Ground state of a quantum tree with seven Dirichlet ends

The wires are AB, BC, CD, CE, CF, EG, GH, HI, HJ, JK, JM, KL, KN, BO, EO, FO, FO, GO, IO, IO of length 1. On each, the Hamiltonian is −d²/dx². At an end marked O, ψ = 0. At the vertices A to N, ψ is continuous and its outgoing slopes add up to zero. Bound the lowest level λ₁.

Bounds are rounded outwards (lower ones down, upper ones up), and the tabulated energies are rounded up. Gaps come from the printed bounds.

The total length is 20, and cutting AB, CD, HJ, JK, JM, KL or KN would isolate a part from O, so rearrangement onto an interval with one free end gives λ₁ ≥ π²/1600 ≥ 0.00616.

The torsion function w solves −w″ = 1. Its vertex values, named after the vertices, obey Σ(own − neighbour's)/ℓ = Σℓ/2, summed over a vertex's wires, of lengths ℓ:

2A − 2B = 1
−2A + 6B − 2C = 3
−B + 4C − D − E − F = 2
−2C + 2D = 1
−2C + 6E − 2G = 3
−2C + 6F = 3
−2E + 6G − 2H = 3
−2G + 6H − 2I − 2J = 3
−2H + 6I = 3
−2H + 6J − 2K − 2M = 3
−2J + 6K − 2L − 2N = 3
−2K + 2L = 1
−2J + 2M = 1
−2K + 2N = 1

So (A, B, C, D, E, F, G, H, I, J, K, L, M, N) = (2007, 1676, 2028, 2359, 1746, 1007, 2217, 3912, 1635, 6891, 8546, 8877, 7222, 8877)/662.

wire | ℓ | w, with x from the first end | maximum | ∫w | ∫w²
AB | 1 | 2007/662 − x²/2 | 3.032 at A | 2.865 | 8.23
BC | 1 | 838/331 + 683x/662 − x²/2 | 3.063 at C | 2.881 | 8.32
CD | 1 | 1014/331 + x − x²/2 | 3.563 at D | 3.397 | 11.56
CE | 1 | 1014/331 + 49x/662 − x²/2 | 3.066 at x = 49/662 | 2.934 | 8.62
CF | 1 | 1014/331 − 345x/331 − x²/2 | 3.063 at C | 2.376 | 5.84
EG | 1 | 873/331 + 401x/331 − x²/2 | 3.349 at G | 3.077 | 9.51
GH | 1 | 2217/662 + 1013x/331 − x²/2 | 5.909 at H | 4.712 | 22.76
HI | 1 | 1956/331 − 973x/331 − x²/2 | 5.909 at H | 4.273 | 19.25
HJ | 1 | 1956/331 + 5x − x²/2 | 10.41 at J | 8.243 | 69.63
JK | 1 | 6891/662 + 3x − x²/2 | 12.91 at K | 11.743 | 138.41
JM | 1 | 6891/662 + x − x²/2 | 10.91 at M | 10.743 | 115.43
KL | 1 | 4273/331 + x − x²/2 | 13.41 at L | 13.243 | 175.39
KN | 1 | 4273/331 + x − x²/2 | 13.41 at N | 13.243 | 175.39
BO | 1 | 838/331 − 1345x/662 − x²/2 | 2.532 at B | 1.349 | 2.36
EO | 1 | 873/331 − 1415x/662 − x²/2 | 2.637 at E | 1.402 | 2.55
FO | 1 | 1007/662 − 338x/331 − x²/2 | 1.521 at F | 0.844 | 0.91
FO | 1 | 1007/662 − 338x/331 − x²/2 | 1.521 at F | 0.844 | 0.91
GO | 1 | 2217/662 − 943x/331 − x²/2 | 3.349 at G | 1.758 | 4.03
IO | 1 | 1635/662 − 652x/331 − x²/2 | 2.470 at I | 1.318 | 2.25
IO | 1 | 1635/662 − 652x/331 − x²/2 | 2.470 at I | 1.318 | 2.25

For a positive function, the least value of −w″/w is a lower bound (Barta), so λ₁ ≥ 1/max w ≥ 0.07457. As a trial state, w gives λ₁ ≤ ∫w/∫w² ≈ 92.56/783.6, at most 0.1182.

A bound on λ₂ comes from the trace of the Green function. Between vertices it is the inverse R of the conductance matrix, and 331R has the lower triangle

A: 543
B: 212 212
C: 93 93 186
D: 93 93 186 517
E: 36 36 72 72 156
F: 31 31 62 62 24 131
G: 15 15 30 30 65 10 165
H: 9 9 18 18 39 6 99 258
I: 3 3 6 6 13 2 33 86 139
J: 9 9 18 18 39 6 99 258 86 589
K: 9 9 18 18 39 6 99 258 86 589 920
L: 9 9 18 18 39 6 99 258 86 589 920 1251
M: 9 9 18 18 39 6 99 258 86 589 589 589 920
N: 9 9 18 18 39 6 99 258 86 589 920 920 589 1251

Setting ψ = 0 at all vertices lowers no level, and reduces Σ1/λₙ by T = Σℓ(Rᵤᵤ + Rᵤᵥ + Rᵥᵥ)/3 = (967 + 491 + 889 + 414 + 379 + 386 + 522 + 483 + 1105 + 2098 + 2098 + 3091 + 3091 + 212 + 156 + 131 + 131 + 165 + 139 + 139)/993 = 17087/993. It leaves the lowest levels π² and π². So 1/λ₁ ≤ T + 1/π², or λ₁ ≥ 0.05777, and 1/λ₂ ≤ T + 2/π² − 1/0.1182, or λ₂ ≥ 0.111. That fails to clear 0.1182.

Grounding one more vertex (ψ = 0 there) gives a lowest level of at most λ₂. The new torsion function peaks at 13.36 for A, 13.30 for B, 13.11 for C, 13.29 for D, 51/4 for E, 13.34 for F, 57/5 for G, 15/2 for H, 11.88 for I, 3.245 for J, 3.311 for K, 4.596 for L, 257/40 for M and 4.596 for N. With J grounded it has A = 1692/589, B = 2795/1178, C = 1617/589, D = 3823/1178, E = 2295/1178, F = 1667/1178, G = 942/589, H = 795/589, I = 1119/1178, K = 5/2, L = 3, M = 1/2, N = 3 and peaks at D, so Barta gives λ₂ ≥ 0.308.

With more digits, the energy of w is 92.561/783.58 ≈ 0.11813, and its variance is 20/783.58 − 0.11813² ≈ 0.01157. Temple's bound is 0.11813 − 0.01157/(0.308 − 0.11813), so λ₁ ≥ 0.0571, no better than Barta's 0.07457. Each further step solves −v″ = w and replaces w by v. The table gives its energy and variance, and Temple's bound both with λ₂ ≥ 0.308 and with λ₂ ≥ 0.438, which an exact count of levels proves.

step | upper | variance | lower, with 0.308 | with 0.438 | smaller gap/upper | time so far
1 | 0.11813 | 0.01157 | 0.0571 | 0.0819 | 31% | <1 ms
2 | 0.098273 | 0.000342 | 0.09664 | 0.09726 | 1.0% | 4 ms
3 | 0.0973497 | 1.62×10⁻⁵ | 0.097272 | 0.097302 | 0.049% | 6 ms
4 | 0.0973050 | 7.9×10⁻⁷ | 0.0973012 | 0.0973026 | 0.0025% | 10 ms